Ground state of a quantum graph with four independent loops and two Dirichlet ends

The wires are AB, AC, BC, CE, DE, DF, EH, FG, GH, AO, GO of length 1; BD, FH of length 3. On each, the Hamiltonian is −d²/dx². At an end marked O, ψ = 0. At the vertices A to H, ψ is continuous and its outgoing slopes add up to zero. Bound the lowest level λ₁.

Bounds are rounded outwards (lower ones down, upper ones up), and the tabulated energies are rounded up. Gaps come from the printed bounds.

The total length is 17, and every point has two routes to O that share no wire, so rearrangement onto an interval gives λ₁ ≥ π²/289 ≥ 0.0341.

The torsion function w solves −w″ = 1. Its vertex values, named after the vertices, obey Σ(own − neighbour's)/ℓ = Σℓ/2, summed over a vertex's wires, of lengths ℓ:

6A − 2B − 2C = 3
−6A + 14B − 6C − 2D = 15
−2A − 2B + 6C − 2E = 3
−2B + 14D − 6E − 6F = 15
−2C − 2D + 6E − 2H = 3
−6D + 14F − 6G − 2H = 15
−2F + 6G − 2H = 3
−6E − 2F − 6G + 14H = 15

So (A, B, C, D, E, F, G, H) = (1894, 2665, 2648, 3184, 3016, 2910, 2042, 2847)/246.

wire | ℓ | w, with x from the first end | maximum | ∫w | ∫w²
AB | 1 | 947/123 + 149x/41 − x²/2 | 65/6 at B | 9.35 | 88.2
AC | 1 | 947/123 + 877x/246 − x²/2 | 10.76 at C | 9.32 | 87.6
BC | 1 | 65/6 + 53x/123 − x²/2 | 10.93 at x = 53/123 | 10.88 | 118.4
BD | 3 | 65/6 + 271x/123 − x²/2 | 13.26 at x = 271/123 | 37.91 | 480.6
CE | 1 | 1324/123 + 491x/246 − x²/2 | 12.26 at E | 11.60 | 134.6
DE | 1 | 1592/123 − 15x/82 − x²/2 | 12.94 at D | 12.68 | 160.9
DF | 1 | 1592/123 − 151x/246 − x²/2 | 12.94 at D | 12.47 | 155.6
EH | 1 | 1508/123 − 23x/123 − x²/2 | 12.26 at E | 12 | 144.0
FG | 1 | 485/41 − 745x/246 − x²/2 | 485/41 at F | 10.15 | 104.0
FH | 3 | 485/41 + 58x/41 − x²/2 | 12.83 at x = 58/41 | 37.35 | 465.5
GH | 1 | 1021/123 + 464x/123 − x²/2 | 11.57 at H | 10.02 | 101.3
AO | 1 | 947/123 − 1771x/246 − x²/2 | 7.699 at A | 3.93 | 20.4
GO | 1 | 1021/123 − 1919x/246 − x²/2 | 8.301 at G | 4.23 | 23.7

For a positive function, the least value of −w″/w is a lower bound (Barta), so λ₁ ≥ 1/max w ≥ 0.07541. As a trial state, w gives λ₁ ≤ ∫w/∫w² ≈ 181.9/2085, at most 0.08725.

A bound on λ₂ comes from the trace of the Green function. Between vertices it is the inverse R of the conductance matrix, and 246R has the lower triangle

A: 189
B: 164 287
C: 157 205 266
D: 110 164 166 320
E: 118 164 190 224 288
F: 84 123 129 222 180 297
G: 57 82 89 136 128 162 189
H: 87 123 138 186 204 189 159 288

Setting ψ = 0 at all vertices lowers no level, and reduces Σ1/λₙ by T = Σℓ(Rᵤᵤ + Rᵤᵥ + Rᵥᵥ)/3 = (640 + 612 + 758 + 2313 + 744 + 832 + 839 + 780 + 648 + 2322 + 636 + 189 + 189)/738 = 639/41. It leaves the lowest levels π²/9 and π²/9. So 1/λ₁ ≤ T + 9/π², or λ₁ ≥ 0.06061, and 1/λ₂ ≤ T + 18/π² − 1/0.08725, or λ₂ ≥ 0.168.

With more digits, the energy of w is 181.90/2084.9 ≈ 0.087246, and its variance is 17/2084.9 − 0.087246² ≈ 0.000542. Temple's bound is 0.087246 − 0.000542/(0.168 − 0.087246), so λ₁ ≥ 0.08053, above Barta's 0.07541. Each further step solves −v″ = w and replaces w by v. The table gives its energy and variance, and Temple's bound both with λ₂ ≥ 0.168 and with λ₂ ≥ 0.396, which an exact count of levels proves.

step | upper | variance | lower, with 0.168 | with 0.396 | smaller gap/upper | time so far
1 | 0.08725 | 0.000542 | 0.08053 | 0.08549 | 2.0% | <1 ms
2 | 0.08703775 | 1.31×10⁻⁶ | 0.0870215 | 0.0870335 | 0.0049% | 2 ms
3 | 0.0870356663 | 2.47×10⁻⁸ | 0.087035361 | 0.087035586 | 9.2×10⁻⁵% | 4 ms